Bound states of a network with five attractive vertices and two leads

The wires are AB, BC, CE, DH, EF, GI of length 1; FH, HJ, IL, JK, KM of length 2; BD, FG, GH of length 3. Half-infinite leads start at D and H. A continuous ψ has the energy ∫ψ′² + Σαψ(vertex)², with α = −1 at C and L; α = −1/2 at B, E and K; α = 0 at F, G and M; α = 1 at A, D, H and J; α = 2 at I. Count the levels λ = −κ² below the continuum, and bound them.

Bounds on λ and κ are rounded outwards (lower ones down, upper ones up), and for the supersolution κ coth κℓ is rounded down and κ/sinh κℓ up. Percentages and factors come from the printed bounds, and are rounded up.

For given vertex values, named after the vertices, the least energy is approached with ψ linear on the wires and nearly constant on the leads:

2A² + 11B²/6 + C² + 7D²/3 + 3E²/2 + 11F²/6 + 5G²/3 + 10H²/3 + 7I²/2 + 2J² + K²/2 − L²/2 + M²/2 − 2AB − 2BC − 2BD/3 − 2CE − 2DH − 2EF − 2FG/3 − FH − 2GH/3 − 2GI − HJ − IL − JK − KM
= 2(A − B/2)² − (1/2)(L + I)² + 4(I − G/4)² + (1/2)(M − K)² + (4/3)(B − 3C/4 − D/4)² + (1/4)(C − D − 4E)² + 2(D − E/2 − H/2)² − 3(E + F/3 + H/6)² + (13/6)(F − 2G/13 − 2H/13)² + (71/52)(G − 20H/71)² + (783/284)(H − 142J/783)² + (1495/783)(J − 783K/2990)² − (783/5980)K².

With three negative squares, there are exactly three negative levels.

Cutting every wire at its midpoint lowers all levels, and forcing ψ = 0 at a vertex's neighbours raises the lowest. Either way, each attractive vertex is left at the centre of a star, whose κ solves one equation.

vertex | cut star | pinned star
B | κ[2 tanh(κ/2) + tanh(3κ/2)] = 1/2, κ ≤ 0.469 | unbound: Σ1/ℓ = 7/3 ≥ 1/2
C | κ[2 tanh(κ/2)] = 1, κ ≤ 1.044 | unbound: Σ1/ℓ = 2 ≥ 1
E | κ[2 tanh(κ/2)] = 1/2, κ ≤ 0.723 | unbound: Σ1/ℓ = 2 ≥ 1/2
K | κ[2 tanh(κ)] = 1/2, κ ≤ 0.522 | unbound: Σ1/ℓ = 1 ≥ 1/2
L | κ[tanh(κ)] = 1, κ ≤ 1.2 | κ[coth(2κ)] = 1, κ ≥ 0.957

So −1.44 ≤ λ₁ ≤ −0.915.

For given vertex values, the least energy plus κ²∫ψ² is a quadratic form. Its matrix Q has the diagonal α + κ×(leads) + Σκ coth κℓ and the off-diagonals −κ/sinh κℓ. At κ = 0.99, (κ coth κℓ, κ/sinh κℓ) is (1.307, 0.854) for ℓ = 1; (1.028, 0.279) for ℓ = 2; (0.995, 0.102) for ℓ = 3. Rounded down and applied to (1, 1, 2, 1, 2, 1, 1, 1, 2, 1, 1, 20, 1), Q gives

A: 2.307×1 − 0.854×1 = 1.453
B: 3.109×1 − 0.854×(1 + 2) − 0.102×1 = 0.445
C: 1.614×2 − 0.854×(1 + 2) = 0.666
D: 4.292×1 − 0.102×1 − 0.854×1 = 3.336
E: 2.114×2 − 0.854×(2 + 1) = 1.666
F: 3.330×1 − 0.854×2 − 0.102×1 − 0.279×1 = 1.241
G: 3.297×1 − 0.102×(1 + 1) − 0.854×2 = 1.385
H: 6.348×1 − 0.854×1 − 0.279×(1 + 1) − 0.102×1 = 4.834
I: 4.335×2 − 0.854×1 − 0.279×20 = 2.236
J: 3.056×1 − 0.279×(1 + 1) = 2.498
K: 1.556×1 − 0.279×(1 + 1) = 0.998
L: 0.028×20 − 0.279×2 = 0.002
M: 1.028×1 − 0.279×1 = 0.749

Such a positive vector with no negative row (a supersolution) makes Q positive semidefinite, so λ₁ ≥ −0.9801. In general Q has one negative pivot for each level below −κ². Take the pivots from A to M.

At κ = 0.98 they are 2.30, 2.77, 1.34, 4.26, 1.55, 2.83, 3.27, 6.10, 4.10, 3.03, 1.51, 0.00031, 0.967, and at 0.979 the negative one is L's −0.00062, so −0.9604 ≤ λ₁ ≤ −0.9584.
At κ = 0.545 they are 2.10, 1.85, 0.704, 3.19, 0.399, 0.098, 1.78, 0.427, 1.96, 1.70, 0.767, −0.419, 0.462, and at 0.544 the negative ones are H's −1.4 and L's −0.36, so −0.2971 ≤ λ₂ ≤ −0.2959.
At κ = 0.216 they are 2.02, 1.42, 0.338, 2.40, −1.55, 2.56, 1.74, 3.20, 2.97, 1.99, 0.443, −0.549, 0.00048, and at 0.215 the negative ones are E's −1.6, L's −0.55 and M's −0.00090, so −0.04666 ≤ λ₃ ≤ −0.04622.

Against those upper bounds, κ² of the deepest cut stars overstates the binding energies by at most 51%, a factor of 3.7 and a factor of 12, and the supersolution, with κ set just above the numerical ground state's, overstates the first by at most 2.3%.